Proving the ground-state spin of a linear trimer of face-sharing t₂g ions with 13 electrons as the hopping varies

The cluster has nine orbitals and 13 electrons, with model parameters in eV:
- ions A and C: orbitals a, e and e′ at ε = 0, with a raised by 0.3; U = 4, J = 0.8
- ion B: orbitals a, e and e′ at ε = −0.5, with a raised by 0.3; U = 4, J = 0.8
Each atom has Σ εᵢnᵢ + U Σ nᵢ↑nᵢ↓, plus Kanamori's (U − 5J/2)nᵢnⱼ − 2J Sᵢ·Sⱼ + J(c†ᵢ↑c†ᵢ↓cⱼ↓cⱼ↑ + h.c.) for each pair of its orbitals. The hopping −t Σσ (c†ᵢσ cⱼσ + h.c.) has t = 0.4 for A(a)–B(a) and B(a)–C(a); t = −0.1 for A(e)–B(e), A(e′)–B(e′), B(e)–C(e) and B(e′)–C(e′).

Let H(λ) be this Hamiltonian with every hopping multiplied by λ. E(S) is the finite model's lowest energy with 13 electrons and total spin S. Which spin is lowest at each point of 1 ≤ λ ≤ 2.4?

Lower bounds are rounded down, intervals where the spin is proved are rounded inwards, and those that contain a crossing outwards. Percentages come from the printed intervals.

Values on a grid prove nothing in between, but each E is a minimum of functions linear in λ, and so is concave. It therefore lies above the chord through any two lower bounds, between their points, and below the straight line ⟨H(λ)⟩ of any one trial state, whose slope is that state's hopping energy per unit λ. The lower bounds below come from verified Cholesky factorizations (the numbers of multiplets are 1890 for S = 1/2 and 1008 for S = 3/2; 11 s in all), and the lines from the lowest state at each point, rounded upwards.

λ | E(1/2) ≥ | line above E(1/2) | E(3/2) ≥ | line above E(3/2) | other spins ≥
1 | 49.3990 | 49.798 − 0.3989λ | 49.3614 | 49.8287 − 0.4672λ | 49.4663
1.5 | 49.0988 | 50.3254 − 0.8176λ | 49.0768 | 50.0751 − 0.6654λ | 49.1423
1.65 | 48.9733 | 50.3835 − 0.8545λ | 48.9730 | 50.1579 − 0.718λ | 49.0406
1.7 | 48.9303 | 50.4034 − 0.8664λ | 48.9367 | 50.186 − 0.7348λ | 49.0064
2 | 48.6602 | 50.527 − 0.9333λ | 48.6805 | 50.4738 − 0.8966λ | 48.7977
2.4 | 48.2709 | 50.6968 − 1.0107λ | 48.3051 | 50.6548 − 0.979λ | 48.5117

The lines above E(3/2) from λ = 1 and 1.5 meet at λ ≈ 1.2432, at a height of 49.2479. The nearest rival chord, under E(1/2), is at 49.2530 there and clears both ends too, so S = 3/2 on that whole interval. Between λ = 1.5 and 1.65, the chord under E(1/2) minus the line 50.0751 − 0.6654λ above E(3/2) goes from 0.0218 to −0.00389, which gives S = 3/2 from 1.5 up to 1.627. The points were chosen one at a time, each near the middle of a long stretch that was still open. Using every interval's chords and the lines from its two ends, they decide this much:

point added | proved | share of the range left open
1 and 2.4 | S = 3/2 on (1, 1.11); S = 1/2 on (2.27, 2.4) | 83%
1.5 | S = 3/2 on (1, 1.58); S = 1/2 on (2.18, 2.4) | 43%
2 | S = 3/2 on (1, 1.6); S = 1/2 on (1.86, 2.4) | 19%
1.7 | S = 3/2 on (1, 1.639); S = 1/2 on (1.663, 2.4) | 1.7%
1.65 | S = 3/2 on (1, 1.6507); S = 1/2 on (1.6545, 2.4) | 0.27%

The quartet and the doublet cross somewhere in 1.6507 ≤ λ ≤ 1.6545. At λ = 1.65 their lines' slopes are −0.718 and −0.8545, so raising λ favours the doublet.